The best shape of cluster for the Hubbard model on the triangular lattice at n = 4/3

Spin-½ electrons move on an infinite two-dimensional lattice. The bond vectors, in the lattice basis, are (1,0), (0,1), (1,1). Each site has six bonds.

  H = −Σ_bonds t T_ij + Σ_sites U d_i,

with T_ij = Σ_σ (c†_iσ c_jσ + h.c.), n_i = n_i↑ + n_i↓ and d_i = n_i↑ n_i↓. Here t = 1 and U = 5. There are n = 4/3 electrons per site, and e is the ground-state energy per site.

Which of these clusters of seven sites gives the highest lower bound on e? Sites are named by position, so 10 is the site at (1,0).
  (a) 00 01 02 10 21 22 31
  (b) 01 02 03 10 11 13 22
  (c) 01 02 10 11 13 22 23
  (d) 00 01 02 10 11 22 23
  (e) 00 01 10 11 22 23 32
  (f) 01 02 03 10 11 12 21
  (g) 00 01 02 10 11 12 21
  (h) 00 01 02 10 11 12 22
  (i) 00 01 10 11 12 21 22

Bounds are rounded outwards (lower ones down, upper ones up). Gaps come from the printed numbers.

Averaging a ground state over the lattice's symmetries keeps its energy and gives equivalent terms equal means. So if a cluster operator h has the same total coefficient, for each type of term, as one cell of H − μ Σ n_i, then e − (4/3)μ = ⟨h⟩, which is at least the lowest level λ of h over all sectors of particle number and Sᶻ. Each bound has its own best μ, and a cluster's means refer to a mixture of the lowest states of h with the right density. A cell has three bonds, so with the sites numbered as listed, equal weights are:
cluster | bonds | shape | weight of a bond | of a site
(a) | 12 14 23 45 56 57 | tree | 1/2 | 1/7
(b) | 12 15 23 26 36 45 57 | triangle, four dangling sites | 3/7 | 1/7
(c) | 12 14 25 34 46 57 67 | 6-ring, one dangling site | 3/7 | 1/7
(d) | 12 14 15 23 25 45 56 67 | two triangles, three dangling sites | 3/8 | 1/7
(e) | 12 13 14 24 34 45 56 57 | two triangles, three dangling sites | 3/8 | 1/7
(f) | 12 15 16 23 26 45 47 56 57 | three triangles, one dangling site | 1/3 | 1/7
(g) | 12 14 15 23 25 26 36 45 47 56 57 | five triangles | 3/11 | 1/7
(h) | 12 14 15 23 25 26 36 45 56 57 67 | five triangles | 3/11 | 1/7
(i) | 12 13 14 24 25 34 36 45 46 47 57 67 | six triangles | 1/4 | 1/7

Upper bounds come from trial states. Uncorrelated sites, filled at random so as to minimize just the on-site terms, have energy 5/3. A Hartree–Fock state in a quadrupled cell (local spins up to 0.27, hardly any net spin) gives e ≤ 0.6057. Separate strips holding 5/6 of the bonds, in matrix-product states of bond dimension 50, give e ≤ 0.6705. A gap is the distance from a lower bound to 0.6057, relative to the energy 5/3 − 0.6057 ≈ 1.0610 gained over the uncorrelated sites.

Each bound is at its best μ. N lists the particle numbers in one optimal mixture, with uncertified probabilities.
cluster | equal weights | optimized weights | gap | N | seconds
(a) | −1.3563 | −1.0977 | 161% | 9 (0.67), 10 (0.33) | 1
(b) | −0.8576 | −0.2723 | 83% | 7 (0.005), 9 (0.652), 10 (0.334), 11 (0.006), others (0.003) | 4
(c) | −1.0307 | −0.9302 | 145% | 9 (0.67), 10 (0.33) | 0.9
(d) | −0.5986 | −0.0991 | 66% | 9 (0.67), 10 (0.33) | 3
(e) | −0.6129 | −0.1026 | 67% | 9 (0.67), 10 (0.33) | 2
(f) | −0.2559 | −0.0638 | 63% | 9 (0.67), 10 (0.33) | 2
(g) | −0.0951 | 0.0725 | 50% | 9 (0.67), 10 (0.33) | 2
(h) | −0.0530 | 0.1041 | 47% | 9 (0.67), 10 (0.33) | 2
(i) | 0.0898 | 0.1777 | 40% | 9 (0.67), 10 (0.33) | 0.9

Cluster (i) is best either way. Here a cluster with more bonds always gives the better optimized bound. Reweighting helps (b) most, by 0.5853.

The weights of (a), at μ = 5.65, round to
  h = −0.06 T_12 − 0.42 T_14 − 0.03 T_23 − 1.1 T_45 − 1.39(T_56 + T_57)/2 + 0.27 d_1 + 0.04 d_2 + 0.02 d_3 + 1.27 d_4 + 2.65 d_5 + 0.75(d_6 + d_7)/2 − 0.44 n_1 − 0.07 n_2 − 0.02 n_3 − 1.52 n_4 − 3.02 n_5 − 0.58(n_6 + n_7)/2.
With 0, 1, 2, … electrons the lowest levels are about 0.00, −3.83, −6.54, −7.42, −8.15, −8.38, −8.51, −8.597, −8.629, −8.632, −8.631, −8.590, −8.49, −7.59, −6.30. The proved minimum gives e ≥ −8.6324 + 5.65 × 4/3 ≥ −1.0991. A separate certificate, not shown, has less rounded coefficients, and its own minimum over all particle numbers gives −1.0977.

The weights of (h), at μ = 5.84, round to
  h = −0.24 T_12 − 0.13 T_14 − 0.33 T_15 − 0.2 T_23 − 0.5 T_25 − 0.39 T_26 − 0.12 T_36 − 0.21 T_45 − 0.44 T_56 − 0.25 T_57 − 0.19 T_67 + 0.49 d_1 + 1.24 d_2 + 0.16 d_3 + 0.2 d_4 + 1.72 d_5 + 0.95 d_6 + 0.24 d_7 − 0.64 n_1 − 1.38 n_2 − 0.18 n_3 − 0.2 n_4 − 1.95 n_5 − 1.19 n_6 − 0.3 n_7.
The levels are about 0.00, −2.62, −4.82, −5.71, −6.46, −7.01, −7.43, −7.57, −7.662, −7.686, −7.684, −7.62, −7.45, −7.15, −6.68. The proved minimum gives e ≥ −7.6859 + 5.84 × 4/3 ≥ 0.1007. A separate certificate with less rounded coefficients gives 0.1041.

For (i), at μ = 5.95, h is the sum over rows of the coefficient times the average of the operators.
operators | equal share | mean at equal shares (uncertified) | optimized coefficient, rounded
T_ij, total −3:
  T_12, T_13, T_25, T_36, T_57, T_67 | 1/2 | 0.79 | −1.11
  T_14, T_24, T_34, T_45, T_46, T_47 | 1/2 | 0.37 | −1.89
d_i, total 5:
  d_1, d_2, d_3, d_5, d_6, d_7 | 6/7 | 0.38 | 2.92
  d_4 | 1/7 | 0.29 | 2.08
n_i, total −5.95:
  n_1, n_2, n_3, n_5, n_6, n_7 | 6/7 | 1.34 | −3.61
  n_4 | 1/7 | 1.29 | −2.34
The levels are about 0.00, −2.69, −4.43, −5.19, −5.94, −6.58, −7.20, −7.44, −7.65, −7.756, −7.756, −7.745, −7.56, −7.31, −6.90. The proved minimum gives e ≥ −7.7559 + 5.95 × 4/3 ≥ 0.1774. A separate certificate with less rounded coefficients gives 0.1777. Equal weights let ⟨T_12⟩ exceed ⟨T_14⟩ by 0.42, and the optimum brings both to about 0.56.

The gap 0.4280 of (i) splits among the terms of H by the difference of their uncertified means:
term | coefficient per site | mean in the bound | in the best trial state | part of the gap
T_ij | −3 | 0.55806 | 0.41623 | 0.425
d_i | 5 | 0.37038 | 0.37088 | 0.003

Two shapes can share H, each adding its own λ. Pairing (i) with (a), (b), (c), (d), (e), (f), (g) or (h) gains nothing at this precision.

Result: 0.1777 ≤ e ≤ 0.6057, a gap of 40%. The lower bound comes from the separate certificate for cluster (i).

With U tripled, the optimized bounds become (a) 2.6949, (b) 3.1417, (c) 2.8182, (d) 3.3959, (e) 3.3890, (f) 3.4309, (g) 3.5965, (h) 3.6186 and (i) 3.6816, so the lead is unchanged.